Gap at charge neutrality of a Dirac cone in a square superlattice with plane group p4mm

In the infinite plane, H = σ·p + U + mσz with p = −i∇ and

U = 0.1 C₃
m = 0.2 + 0.2 C₁ + 0.3 C₂
C₁ = cos x + cos y
C₂ = cos x cos y
C₃ = cos 2x + cos 2y

The coordinates are the phases of the reciprocal basis vectors b₁ and b₂, the second anticlockwise of the first, and energies are in units of ħ|b₁| times the cone's velocity. Reciprocal vectors G = (h, j) have integer entries, and |G|² = h² + j². Number the bands in order as …, −1, 1, …, continuing from the bare cones. Bound Δ = min E₁(k) − max E₋₁(k).

Bounds, including those on ‖W‖ and |k| below, are rounded outwards (lower ones down, upper ones up). Percentages and bounds on Δ come from the printed numbers.

Subdivision and term-by-term estimates bound the two entries of W = U + mσz: −0.06 ≤ 0.2 + 0.2 C₁ + 0.3 C₂ + 0.1 C₃ ≤ 1.1 and −0.71 ≤ −0.2 − 0.2 C₁ − 0.3 C₂ + 0.1 C₃ ≤ 0.31. So ‖W‖ ≤ 1.1.

H has no lowest level, so a truncated matrix A gives no bound by itself. In the window |E| < 0.71, and for |k| ≤ 0.708, an omitted wave keeps a margin d = |G| − 0.708 − 1.1 − 0.71. If every d is positive, the omitted block of H − E has an inverse between ±1/d, even while W is being switched on. So by the Schur complement, with N states kept, bands −1 and 1 lie between levels N/2 and N/2 + 1 of A − R and the same levels of A + R, where R = Σ W|p⟩⟨p|W/d over the omitted states. A bound counts only if it falls inside the window. Where a coarse search puts the edges:

states | least d | E₋₁ at Γ, in A | certified | E₁ at Γ, in A | certified
18 | (√4 − 0.708) − 1.81 ≈ −0.52 | −0.1786 | no bound | 0.1765 | no bound
42 | (√8 − 0.708) − 1.81 ≈ 0.31 | −0.18073 | [−0.18088, −0.18057] | 0.17430 | [0.17388, 0.17471]
90 | (√16 − 0.708) − 1.81 ≈ 1.48 | −0.18073 | [−0.18074, −0.18072] | 0.17427 | [0.17426, 0.17428]

In A, E₋₁ is too high with 18 states, and E₁ is too high with 18 or 42 states. The lattice's symmetries, with the spin turned to match and time reversed for each reflection, leave 1/8 of the zone, a triangle with corners Γ = (0, 0), X = (1/2, 0) and M = (1/2, 1/2).

k | bare cones | E₋₁ | E₁
Γ | 0, 0 | [−0.181, −0.180] | [0.174, 0.175]
X | −0.50, 0.50 | [−0.451, −0.450] | [0.439, 0.440]
M | −0.71, 0.71 | [−0.617, −0.616] | [0.600, 0.601]

A is affine in k. On a triangle, the top Ritz value of A + R in the centre's states up to band −1 is convex, and so greatest at a corner. Six triangles give E₋₁ ≤ −0.170:

corners | top Ritz value there
Γ, (1/8, 0), (1/16, 1/16) | −0.170, −0.208, −0.195
(1/16, 1/16), (1/8, 0), (1/8, 1/8) | −0.196, −0.207, −0.241
(1/8, 0), (1/4, 0), (1/8, 1/8) | −0.211, −0.288, −0.231
(1/8, 1/8), (1/4, 0), (1/4, 1/4) | −0.240, −0.271, −0.368
(1/4, 0), X, (1/4, 1/4) | −0.289, −0.436, −0.339
(1/4, 1/4), X, M | −0.369, −0.390, −0.587

For E₁, add to A − R a large multiple of the projector on the centre's states up to band −1. By its rank, the least eigenvalue is still at most the level that bounds E₁. That is concave, and so least at a corner. Six triangles give E₁ ≥ 0.163:

corners | least eigenvalue there
Γ, (1/8, 0), (1/16, 1/16) | 0.163, 0.201, 0.189
(1/16, 1/16), (1/8, 0), (1/8, 1/8) | 0.190, 0.200, 0.234
(1/8, 0), (1/4, 0), (1/8, 1/8) | 0.205, 0.281, 0.224
(1/8, 1/8), (1/4, 0), (1/4, 1/4) | 0.234, 0.264, 0.360
(1/4, 0), X, (1/4, 1/4) | 0.281, 0.424, 0.331
(1/4, 1/4), X, M | 0.361, 0.379, 0.570

Conversely, E₋₁ ≥ −0.180739 at Γ and E₁ ≤ 0.174274 there too, so Δ ≤ 0.355013. The slack is the distance to that, as a share of its size. Now bisect the worst cell repeatedly, each half keeping its parent's bound if that is better.

triangles | max E₋₁ ≤ | min E₁ ≥ | Δ ≥ | slack | time
6 + 6 | −0.170 | 0.163 | 0.333 | 6.2% | 0.2 s
24 + 24 | −0.180728 | 0.174263 | 0.354991 | 0.0062% | 0.8 s

So 0.354991 ≤ Δ ≤ 0.355013. Discarding the cells whose bounds rule them out puts the maximum within 0.004 of Γ and the minimum within 0.004 of Γ, up to symmetry.